A copper complex with 10 nuclei, in a field

An electron spin 1/2 has H = 70 Sᶻ + Σ A S·I (model values, MHz) with 8 × ¹H (I = 1/2, A = 2), 1 × ¹⁴N (I = 1, A = −15) and 1 × ⁶³Cu (I = 3/2, A = −30). Bound the lowest energy E at M = Sᶻ + Σ Iᶻ = −5, 0 and 3.

Bounds are rounded outwards (lower ones down, upper ones up), and the pieces' minima and the coefficients in Hψ/ψ are rounded down. Gains and percentages come from the printed bounds.

A star of bonds has no sign problem, so by Perron–Frobenius each group's total spin K is maximal in the lowest state, K = (4, 1, 3/2). Give each a piece A S·K + βSᶻ − μm, with m = Sᶻ + Kᶻ. These sum to H − μM if Σβ = 70 + 2μ, and then E ≥ μM + the sum of their minima. Their lower Breit–Rabi levels are −A/4 − μm − ½√(A²(K+½)² + 2Aβm + β²), or AK/2 ± β/2 − μm in the stretched states m = ±(K+½). With μ = 0, β = (70, 0, 0) gives E ≥ −39.104 − 7.500 − 22.500 = −69.104 at every M.

Barta's bound is E ≥ min Hψ/ψ for any ψ > 0, with the off-diagonal elements made negative. View a group as 2K qubits with n up, and take ψ = Π zⁿ. To the diagonal energy, flip-flops add −Σ|A|z(2K − n)/2 with the electron up, and −Σ|A|n/(2z) with it down.

M = −5. The basis state Sᶻ = −1/2, Kᶻ = (−2, −1, −3/2) gives E ≤ −(70 − 2×2 + 15×1 + 30×3/2)/2 = −63. With μ = −1.08 the minima are:
  A = 2, β = 74.9, at m = −5/2: −0.5 − 2.7 − ½√(9² − 749 + 74.9²) ≥ −38.350
  A = −15, β = −2.96, at m = −3/2 (stretched): −7.5 + 1.48 − 1.62 ≥ −7.640
  A = −30, β = −4.1, at m = −2 (stretched): −22.5 + 2.05 − 2.16 ≥ −22.610
So E ≥ −38.350 − 7.640 − 22.610 + 5.4 = −63.2. With z = (8.533, 0.8703, 0.9307), Hψ/ψ is at least:
  electron up, Σn = 1: −62.2 + 9.533n₁ − 0.973n₂ − 1.04n₃, least at (0, 0, 1): −63.24
  electron down, Σn = 2: −61 − 1.118n₁ − 1.118n₂ − 1.117n₃, least at (2, 0, 0): −63.236
So E ≥ −63.24 by Barta. Diagonalizing 9 states certifies [−63.199659, −63.199658], with ⟨Kᶻ⟩ ≈ (−2.01, −1.00, −1.49).

M = 0. The basis state Sᶻ = −1/2, Kᶻ = (3, −1, −3/2) gives E ≤ −(70 + 2×3 + 15×1 + 30×3/2)/2 = −68. With μ = −0.94 the minima are:
  A = 2, β = 74.3, at m = 5/2: −0.5 + 2.35 − ½√(9² + 743 + 74.3²) ≥ −37.977
  A = −15, β = −2.6, at m = −3/2 (stretched): −7.5 + 1.3 − 1.41 ≥ −7.610
  A = −30, β = −3.58, at m = −2 (stretched): −22.5 + 1.79 − 1.88 ≥ −22.590
So E ≥ −37.977 − 7.610 − 22.590 = −68.177. With z = (10, 1, 1), Hψ/ψ is at least:
  electron up, Σn = 6: −79 + 11n₁, least at (1, 2, 3): −68
  electron down, Σn = 7: −61 − 1.1n₁, least at (7, 0, 0): −68.7
So E ≥ −68.7 by Barta. Diagonalizing 24 states certifies [−68.176059, −68.176058], with ⟨Kᶻ⟩ ≈ (2.99, −1.00, −1.49).

M = 3. The basis state Sᶻ = −1/2, Kᶻ = (4, 1, −3/2) gives E ≤ −(70 + 2×4 − 15×1 + 30×3/2)/2 = −54. With μ = 6.6 the minima are:
  A = 2, β = 2, at m = 7/2: −0.5 − 23.1 − ½√(9² + 28 + 2²) ≥ −28.916
  A = −15, β = 39.2, at m = 1/2: 3.75 − 3.3 − ½√(22.5² − 588 + 39.2²) ≥ −18.622
  A = −30, β = 42, at m = −2 (stretched): −22.5 − 21 + 13.2 ≥ −30.300
So E ≥ −28.916 − 18.622 − 30.300 + 19.8 = −58.038. With z = (8.47, 4.24, 1.62), Hψ/ψ is at least:
  electron up, Σn = 9: −143.26 + 9.47n₁ + 24.3n₂ + 9.3n₃, least at (6, 0, 3): −58.54
  electron down, Σn = 10: −61 − 1.119n₁ + 5.731n₂ + 5.74n₃, least at (8, 2, 0): −58.49
So E ≥ −58.54 by Barta. Diagonalizing 20 states certifies [−57.0246, −57.0245], with ⟨Kᶻ⟩ ≈ (3.99, 0.50, −1.04).

Each bound's distance from the upper end of E's enclosure, relative to that end's gain below the basis state. The last two bounds optimize a log ψ that is quadratic in the n's:
M | gain | pieces | Barta | quadratic, lower | quadratic, upper
−5 | 0.199658 | 0.17% | 20% | −63.199659 (<0.01%) | −63.199658 (<0.01%)
0 | 0.176058 | 0.54% | 298% | −68.176061 (<0.01%) | −68.176058 (<0.01%)
3 | 3.0245 | 34% | 50% | −57.089 (2.1%) | −57.0232 (0.043%)